Three Coulomb attractions of strengths 4, 1 and 6 between masses 1, 4 and 6

In the 3D continuum (ħ = 1), three particles with masses 1, 4 and 6 have
H = p₁²/2 + p₂²/8 + p₃²/12 − 4/r₁₂ − 1/r₁₃ − 6/r₂₃.
E is the bottom of the spectrum at zero total momentum.

Final and intermediate bounds are rounded outwards (lower ones down, upper ones up), with their coefficients rounded in the safe direction and the minima after the result to the nearest. Gaps come from the printed bounds.

1. Pairs. If the momentum k is conjugate to a separation r, then ak² − g/r is a hydrogen atom, so at least −g²/(4a). A sum of such terms is at least the sum of their minima. If each particle splits its kinetic energy equally among its pairs, they get a = 5/16, 7/24, 5/48, and E ≥ −(16/(5/16) + 1/(7/24) + 36/(5/48))/4 = −3502/35 ≥ −100.06.

2. Pairs at zero total momentum. Each of these momenta is conjugate to its pair's separation, and is squared using p₁ + p₂ + p₃ = 0:
k₁₂ = 0.95p₁ − p₂/20, k₁₂² = 0.95p₁² + p₂²/20 − 0.0475p₃²
k₁₃ = p₁, k₁₃² = p₁²
k₂₃ = 0.49p₂ − 0.51p₃, k₂₃² = −0.2499p₁² + 0.49p₂² + 0.51p₃²
The kinetic energy is at least 0.469k₁₂² + 0.106k₁₃² + 0.207k₂₃², term by term:
p₁²: 0.95·0.469 + 0.106 − 0.2499·0.207 ≤ 1/2
p₂²: 0.05·0.469 + 0.49·0.207 ≤ 1/8
p₃²: −0.0475·0.469 + 0.51·0.207 ≤ 1/12
So E ≥ −(16/0.469 + 1/0.106 + 36/0.207)/4 ≥ −54.37.

3. Local energy. The positive ψ = exp(−3.2r₁₂ − 6r₁₃/7 − 14.4r₂₃) cancels every 1/r, and by Barta's inequality E is at least the least value of
Hψ/ψ = −6.4 − 3/7 − 43.2 − (96/35)·cos θ₁ − 11.52·cos θ₂ − (72/35)·cos θ₃,
where θᵢ is the triangle's angle at i. With unit vectors eᵢ along the opposite sides, taken round the triangle, Σ wᵢ cos θᵢ = w₁w₂w₃(Σ 1/wᵢ² − |Σ eᵢ/wᵢ|²)/2. Here that vector's length is at least 35/72 − 25/288 − 35/96 ≥ 0, so the cosine terms are largest on a line with particle 3 in the middle, where they give 11.52 + 96/35 − 72/35 = 2136/175. So E ≥ −62.24.

4. A trial state. Any state's mean energy bounds E from above. Put r₁₂ = x + y, r₁₃ = x + z, r₂₃ = y + z, with volume r₁₂r₁₃r₂₃ dx dy dz. For the weight exp(−αx − βy − γz), let Π = αβγ. In units of 1/Π³, the overlap (the integral of 1) is 2(α + β + γ)(αβ + αγ + βγ) − 4Π, and the integral of 1/r₁₂ is 2α²β² + (α + β + γ)Π. By parts, ψ = e^(−F) has ⟨p²⟩ = ⟨∇²F⟩/2. Take ψ = exp(−r₁₂/2 − r₁₃/2 − 7r₂₃/2).
ψ² has (α, β, γ) = (2, 8, 8), Π = 128 and overlap 2·18·96 − 4·128 = 2944. 1/r₁₂ gives 2·16² + 2304 = 2816, 1/r₁₃ gives 2·16² + 2304 = 2816 and 1/r₂₃ gives 2·64² + 2304 = 10496.
Then p₁² gives (1/2)·2816 + (1/2)·2816 = 2816, p₂² gives (1/2)·2816 + (7/2)·10496 = 38144 and p₃² gives (1/2)·2816 + (7/2)·10496 = 38144. The kinetic energy is (1/2)·2816 + (1/8)·38144 + (1/12)·38144 = 28064/3 and the net attraction is 4·2816 + 2816 + 6·10496 = 77056.
Multiplying the exponents by λ gives ⟨H⟩ ≤ 3.1776λ² − 26.173λ. At λ ≈ 4.118, E ≤ −26.173²/(4·3.1776) ≤ −53.89.

Result: −54.37 ≤ E ≤ −53.89. Relative to the trial state's total binding, 53.89, the gaps are 85.7% (equal shares), 0.89% (tuned shares) and 15.5% (local energy). A large basis gives −53.99 (uncertified), 0.38 above the lower bound and 0.1 below the upper.

Since ⟨k²⟩ ≥ ⟨1/r⟩², step 2 also shows that the true ground state has Σ a(⟨1/r⟩ − g/(2a))² ≤ 54.37 − 53.89 = 0.48. Hence
⟨1/r₁₂⟩ lies within √(0.48/0.469) of 4/(2·0.469), so between 3.25 and 5.28; the trial state has 3.94.
⟨1/r₁₃⟩ lies within √(0.48/0.106) of 1/(2·0.106), so between 2.58 and 6.85; the trial state has 3.94.
⟨1/r₂₃⟩ lies within √(0.48/0.207) of 6/(2·0.207), so between 12.9 and 16.1; the trial state has 14.7.

Second case. Three particles with masses 1, 4 and 6 have
H = p₁²/2 + p₂²/8 + p₃²/12 − 4/r₁₂ − 2/r₁₃ − 1/r₂₃.

1. Pairs. If each particle splits its kinetic energy equally among its pairs, they get a = 5/16, 7/24, 5/48, and E ≥ −(16/(5/16) + 4/(7/24) + 1/(5/48))/4 = −652/35 ≥ −18.63.

2. Pairs at zero total momentum.
k₁₂ = 0.7p₁ − 0.3p₂, k₁₂² = 0.7p₁² + 0.3p₂² − 0.21p₃²
k₁₃ = 0.6p₁ − 0.4p₃, k₁₃² = 0.6p₁² − 0.24p₂² + 0.4p₃²
k₂₃ = p₂/3 − 2p₃/3, k₂₃² = −2p₁²/9 + p₂²/3 + 2p₃²/3
The kinetic energy is at least 0.51k₁₂² + 0.281k₁₃² + 0.117k₂₃², term by term:
p₁²: 0.7·0.51 + 0.6·0.281 − (2/9)·0.117 ≤ 1/2
p₂²: 0.3·0.51 − 0.24·0.281 + (1/3)·0.117 ≤ 1/8
p₃²: −0.21·0.51 + 0.4·0.281 + (2/3)·0.117 ≤ 1/12
So E ≥ −(16/0.51 + 4/0.281 + 1/0.117)/4 ≥ −13.54.

3. Local energy. The positive ψ = exp(−3.2r₁₂ − 12r₁₃/7 − 2.4r₂₃) cancels every 1/r, and by Barta's inequality E is at least the least value of
Hψ/ψ = −6.4 − 12/7 − 1.2 − (192/35)·cos θ₁ − 1.92·cos θ₂ − (24/35)·cos θ₃,
where θᵢ is the triangle's angle at i. With unit vectors eᵢ along the opposite sides, taken round the triangle, Σ wᵢ cos θᵢ = w₁w₂w₃(Σ 1/wᵢ² − |Σ eᵢ/wᵢ|²)/2. Here that vector's length is at least 35/24 − 35/192 − 25/48 ≥ 0, so the cosine terms are largest on a line with particle 3 in the middle, where they give 192/35 + 1.92 − 24/35 = 6.72. So E ≥ −16.04.

4. A trial state. Take ψ = exp(−5r₁₂/2 − 3r₁₃/2 − 3r₂₃).
ψ² has (α, β, γ) = (8, 11, 9), Π = 792 and overlap 2·28·259 − 4·792 = 11336. 1/r₁₂ gives 2·88² + 22176 = 37664, 1/r₁₃ gives 2·72² + 22176 = 32544 and 1/r₂₃ gives 2·99² + 22176 = 41778.
Then p₁² gives (5/2)·37664 + (3/2)·32544 = 142976, p₂² gives (5/2)·37664 + 3·41778 = 219494 and p₃² gives (3/2)·32544 + 3·41778 = 174150. The kinetic energy is (1/2)·142976 + (1/8)·219494 + (1/12)·174150 = 453749/4 and the net attraction is 4·37664 + 2·32544 + 41778 = 257522.
Multiplying the exponents by λ gives ⟨H⟩ ≤ 10.007λ² − 22.717λ. At λ ≈ 1.135, E ≤ −22.717²/(4·10.007) ≤ −12.89.

Result: −13.54 ≤ E ≤ −12.89. Relative to the trial state's total binding, 12.89, the gaps are 44.5% (equal shares), 5.0% (tuned shares) and 24.4% (local energy). A large basis gives −12.95 (uncertified).

Since ⟨k²⟩ ≥ ⟨1/r⟩², step 2 also shows that the true ground state has Σ a(⟨1/r⟩ − g/(2a))² ≤ 13.54 − 12.89 = 0.65. Hence
⟨1/r₁₂⟩ lies within √(0.65/0.51) of 4/(2·0.51), so between 2.79 and 5.06; the trial state has 3.77.
⟨1/r₁₃⟩ lies within √(0.65/0.281) of 2/(2·0.281), so between 2.03 and 5.08; the trial state has 3.26.
⟨1/r₂₃⟩ lies within √(0.65/0.117) of 1/(2·0.117), so between 1.91 and 6.64; the trial state has 4.18.

Third case. Three particles with masses 1, 4 and 6 have
H = p₁²/2 + p₂²/8 + p₃²/12 − 4/r₁₂ − 3/r₁₃ − 1/r₂₃.

1. Pairs. If each particle splits its kinetic energy equally among its pairs, they get a = 5/16, 7/24, 5/48, and E ≥ −(16/(5/16) + 9/(7/24) + 1/(5/48))/4 = −802/35 ≥ −22.92.

2. Pairs at zero total momentum.
k₁₂ = 0.65p₁ − 0.35p₂, k₁₂² = 0.65p₁² + 0.35p₂² − 0.2275p₃²
k₁₃ = 5p₁/8 − 3p₃/8, k₁₃² = 5p₁²/8 − 15p₂²/64 + 3p₃²/8
k₂₃ = p₂/2 − p₃/2, k₂₃² = −p₁²/4 + p₂²/2 + p₃²/2
The kinetic energy is at least 0.456k₁₂² + 0.364k₁₃² + 0.101k₂₃², term by term:
p₁²: 0.65·0.456 + (5/8)·0.364 − (1/4)·0.101 ≤ 1/2
p₂²: 0.35·0.456 − (15/64)·0.364 + (1/2)·0.101 ≤ 1/8
p₃²: −0.2275·0.456 + (3/8)·0.364 + (1/2)·0.101 ≤ 1/12
So E ≥ −(16/0.456 + 9/0.364 + 1/0.101)/4 ≥ −17.43.

3. Local energy. The positive ψ = exp(−3.2r₁₂ − 18r₁₃/7 − 2.4r₂₃) cancels every 1/r, and by Barta's inequality E is at least the least value of
Hψ/ψ = −6.4 − 27/7 − 1.2 − (288/35)·cos θ₁ − 1.92·cos θ₂ − (36/35)·cos θ₃,
where θᵢ is the triangle's angle at i. With unit vectors eᵢ along the opposite sides, taken round the triangle, Σ wᵢ cos θᵢ = w₁w₂w₃(Σ 1/wᵢ² − |Σ eᵢ/wᵢ|²)/2. Here that vector's length is at least 35/36 − 35/288 − 25/48 ≥ 0, so the cosine terms are largest on a line with particle 3 in the middle, where they give 288/35 + 1.92 − 36/35 = 9.12. So E ≥ −20.58.

4. A trial state. Take ψ = exp(−3r₁₂ − 5r₁₃/2 − 4r₂₃).
ψ² has (α, β, γ) = (11, 14, 13), Π = 2002 and overlap 2·38·479 − 4·2002 = 28396. 1/r₁₂ gives 2·154² + 76076 = 123508, 1/r₁₃ gives 2·143² + 76076 = 116974 and 1/r₂₃ gives 2·182² + 76076 = 142324.
Then p₁² gives 3·123508 + (5/2)·116974 = 662959, p₂² gives 3·123508 + 4·142324 = 939820 and p₃² gives (5/2)·116974 + 4·142324 = 861731. The kinetic energy is (1/2)·662959 + (1/8)·939820 + (1/12)·861731 = 6249215/12 and the net attraction is 4·123508 + 3·116974 + 142324 = 987278.
Multiplying the exponents by λ gives ⟨H⟩ ≤ 18.340λ² − 34.768λ. At λ ≈ 0.9479, E ≤ −34.768²/(4·18.340) ≤ −16.47.

Result: −17.43 ≤ E ≤ −16.47. Relative to the trial state's total binding, 16.47, the gaps are 39.2% (equal shares), 5.8% (tuned shares) and 25.0% (local energy). A large basis gives −16.58 (uncertified).

In the trial state at λ = 0.9479, ⟨p₁²⟩ ≈ 20.978, ⟨p₂²⟩ ≈ 29.738 and ⟨p₃²⟩ ≈ 27.267. The pair terms of step 2 then average:
12: 0.456·17.841 − 4·4.1229 ≈ −8.36, against the minimum −8.77
13: 0.364·16.367 − 3·3.9048 ≈ −5.76, against the minimum −6.18
23: 0.101·23.258 − 4.7510 ≈ −2.40, against the minimum −2.48